Local energies for hard-core bosons on a graph of five sites and six bonds

The bonds ⟨ij⟩ are 1–2, 1–3, 2–3, 2–4, 3–4, 3–5. N bosons, at most one to a site, have H = Σ [V nᵢnⱼ − t(bᵢ†bⱼ + bⱼ†bᵢ)]. Enclose the lowest eigenvalue E₀ for
  (a) N = 3; t = 1; V = −2
  (b) N = 3; t = 1; V = 4
  (c) N = 3; t = 1 on 1–2, 2–4, 3–5 and 3 elsewhere; V = −1 on 2–3, 8 on 1–2, 2–4 and 4 elsewhere

Bounds are rounded outwards (lower ones down, upper ones up). Percentages come from the rounded numbers as printed.

(a) No off-diagonal element is positive, so by Perron–Frobenius some ground state is nonnegative and has every symmetry. Up to the site permutation (1 4), the amplitudes (with their weights) are ψ₁ on 11100 (2), ψ₂ on 11010 (1), ψ₃ on 11001 (2), ψ₄ on 10110 (1), ψ₅ on 10101 (2), ψ₆ on 10011 (1), ψ₇ on 01101 (1). The weight w counts the configurations that share an amplitude. H is symmetric for the squared norm Σ wψ², and ⟨H⟩ = Σ wψ(Hψ)/Σ wψ². On the amplitudes, H acts as
  (Hψ)₁ = −6ψ₁ − ψ₂ − ψ₃ − ψ₄
  (Hψ)₂ = −2ψ₁ − 4ψ₂ − ψ₄
  (Hψ)₃ = −ψ₁ − 2ψ₃ − ψ₅ − ψ₆ − ψ₇
  (Hψ)₄ = −2ψ₁ − ψ₂ − 4ψ₄ − ψ₆
  (Hψ)₅ = −ψ₃ − 4ψ₅ − ψ₆ − ψ₇
  (Hψ)₆ = −2ψ₃ − ψ₄ − 2ψ₅
  (Hψ)₇ = −2ψ₃ − 2ψ₅ − 4ψ₇
The row sums are −9, −7, −6, −8, −7, −5, −8, so E₀ ≥ −9 (Gershgorin).

For any positive ψ, the lowest level is a weighted average of the entry-by-entry ratios Hψ/ψ, as the overlap of ψ with that nonnegative ground state shows. So the least ratio is a lower bound (Barta), while ⟨H⟩ is an upper bound. ψ = (5, 4, 2, 4, 2, 2, 2) gives Hψ = (−40, −30, −15, −32, −14, −12, −16), with ratios −8, −7.5, −7.5, −8, −7, −6, −8. The least gives E₀ ≥ −8, and ⟨H⟩ = (−400 − 120 − 60 − 128 − 56 − 24 − 32)/(50 + 16 + 8 + 16 + 8 + 4 + 4) = −410/53 ≤ −7.7358.

ψ = (19, 14, 6, 15, 5, 5, 6) gives Hψ = (−149, −109, −47, −117, −37, −37, −46), with ratios of about −7.84, −7.79, −7.83, −7.8, −7.4, −7.4, −7.67. The least gives E₀ ≥ −149/19 ≥ −7.8422, and ⟨H⟩ = (−5662 − 1526 − 564 − 1755 − 370 − 185 − 276)/(722 + 196 + 72 + 225 + 50 + 25 + 36) = −1723/221 ≤ −7.7963.

ψ = (59, 43, 18, 46, 13, 14, 17) gives Hψ = (−461, −336, −139, −359, −101, −108, −130), with ratios of about −7.81, −7.81, −7.72, −7.80, −7.77, −7.71, −7.65. The least gives E₀ ≥ −336/43 ≥ −7.8140, and ⟨H⟩ = (−54398 − 14448 − 5004 − 16514 − 2626 − 1512 − 2210)/(6962 + 1849 + 648 + 2116 + 338 + 196 + 289) ≤ −7.8006.

Hence −7.8140 ≤ E₀ ≤ −7.8006, a gap of 0.74% of the trial energy's depth below the best unsymmetrized configuration (at −6). Numerically (uncertified) E₀ ≈ −7.8012, so the lower bound has 96% of the slack.

(b) Now
  (Hψ)₁ = 12ψ₁ − ψ₂ − ψ₃ − ψ₄
  (Hψ)₂ = −2ψ₁ + 8ψ₂ − ψ₄
  (Hψ)₃ = −ψ₁ + 4ψ₃ − ψ₅ − ψ₆ − ψ₇
  (Hψ)₄ = −2ψ₁ − ψ₂ + 8ψ₄ − ψ₆
  (Hψ)₅ = −ψ₃ + 8ψ₅ − ψ₆ − ψ₇
  (Hψ)₆ = −2ψ₃ − ψ₄ − 2ψ₅
  (Hψ)₇ = −2ψ₃ − 2ψ₅ + 8ψ₇
The row sums are 9, 5, 0, 4, 5, −5, 4, so E₀ ≥ −5.

ψ = (1, 1, 2, 1, 1, 6, 1) gives Hψ = (8, 5, −1, −1, −1, −7, 2), with ratios of about 8, 5, −0.5, −1, −1, −1.17, 2. The least gives E₀ ≥ −7/6 ≥ −1.1667, and ⟨H⟩ = (16 + 5 − 4 − 1 − 2 − 42 + 2)/(2 + 1 + 8 + 1 + 2 + 36 + 1) = −26/51 ≤ −0.5098.

ψ = (1, 1, 5, 3, 3, 19, 2) gives Hψ = (3, 3, −5, 2, −2, −19, 0), with ratios of about 3, 3, −1, 0.67, −0.67, −1, 0. The least gives E₀ ≥ −1, and ⟨H⟩ = (6 + 3 − 50 + 6 − 12 − 361)/(2 + 1 + 50 + 9 + 18 + 361 + 4) = −408/445 ≤ −0.9168.

ψ = (3, 2, 22, 11, 13, 85, 8) gives Hψ = (1, −1, −21, −5, −11, −81, −6), with ratios of about 0.33, −0.5, −0.95, −0.45, −0.85, −0.95, −0.75. The least gives E₀ ≥ −21/22 ≥ −0.9546, and ⟨H⟩ = (6 − 2 − 924 − 55 − 286 − 6885 − 48)/(18 + 4 + 968 + 121 + 338 + 7225 + 64) = −241/257 ≤ −0.9377.

Hence −0.9546 ≤ E₀ ≤ −0.9377, a gap of 1.8% of the trial energy's depth below the best unsymmetrized configuration (at 0). Numerically E₀ ≈ −0.9386, so the lower bound has 95% of the slack.

(c) Now
  (Hψ)₁ = 11ψ₁ − 3ψ₂ − ψ₃ − ψ₄
  (Hψ)₂ = −6ψ₁ + 16ψ₂ − 3ψ₄
  (Hψ)₃ = −ψ₁ + 8ψ₃ − 3ψ₅ − ψ₆ − 3ψ₇
  (Hψ)₄ = −2ψ₁ − 3ψ₂ + 8ψ₄ − ψ₆
  (Hψ)₅ = −3ψ₃ + 8ψ₅ − 3ψ₆ − ψ₇
  (Hψ)₆ = −2ψ₃ − ψ₄ − 6ψ₅
  (Hψ)₇ = −6ψ₃ − 2ψ₅ + 3ψ₇
The row sums are 6, 7, 0, 2, 1, −9, −5, so E₀ ≥ −9.

ψ = (1, 1, 2, 1, 2, 5, 3) gives Hψ = (5, 7, −5, −2, −8, −17, −7), with ratios of about 5, 7, −2.5, −2, −4, −3.4, −2.33. The least gives E₀ ≥ −4, and ⟨H⟩ = (10 + 7 − 20 − 2 − 32 − 85 − 21)/(2 + 1 + 8 + 1 + 8 + 25 + 9) = −143/54 ≤ −2.6481.

ψ = (1, 1, 5, 2, 6, 15, 7) gives Hψ = (1, 4, −15, −4, −19, −48, −21), with ratios of about 1, 4, −3, −2, −3.17, −3.2, −3. The least gives E₀ ≥ −16/5 = −3.2, and ⟨H⟩ = (2 + 4 − 150 − 8 − 228 − 720 − 147)/(2 + 1 + 50 + 4 + 72 + 225 + 49) = −1247/403 ≤ −3.0942.

ψ = (3, 3, 22, 8, 27, 68, 31) gives Hψ = (−6, 6, −69, −19, −85, −214, −93), with ratios of about −2, 2, −3.14, −2.375, −3.15, −3.15, −3. The least gives E₀ ≥ −85/27 ≥ −3.1482, and ⟨H⟩ = (−36 + 18 − 3036 − 152 − 4590 − 14552 − 2883)/(18 + 9 + 968 + 64 + 1458 + 4624 + 961) ≤ −3.1141.

Hence −3.1482 ≤ E₀ ≤ −3.1141, a gap of 1.1% of the trial energy's depth below the best unsymmetrized configuration (at 0). Numerically E₀ ≈ −3.1178, so the lower bound has 89% of the slack.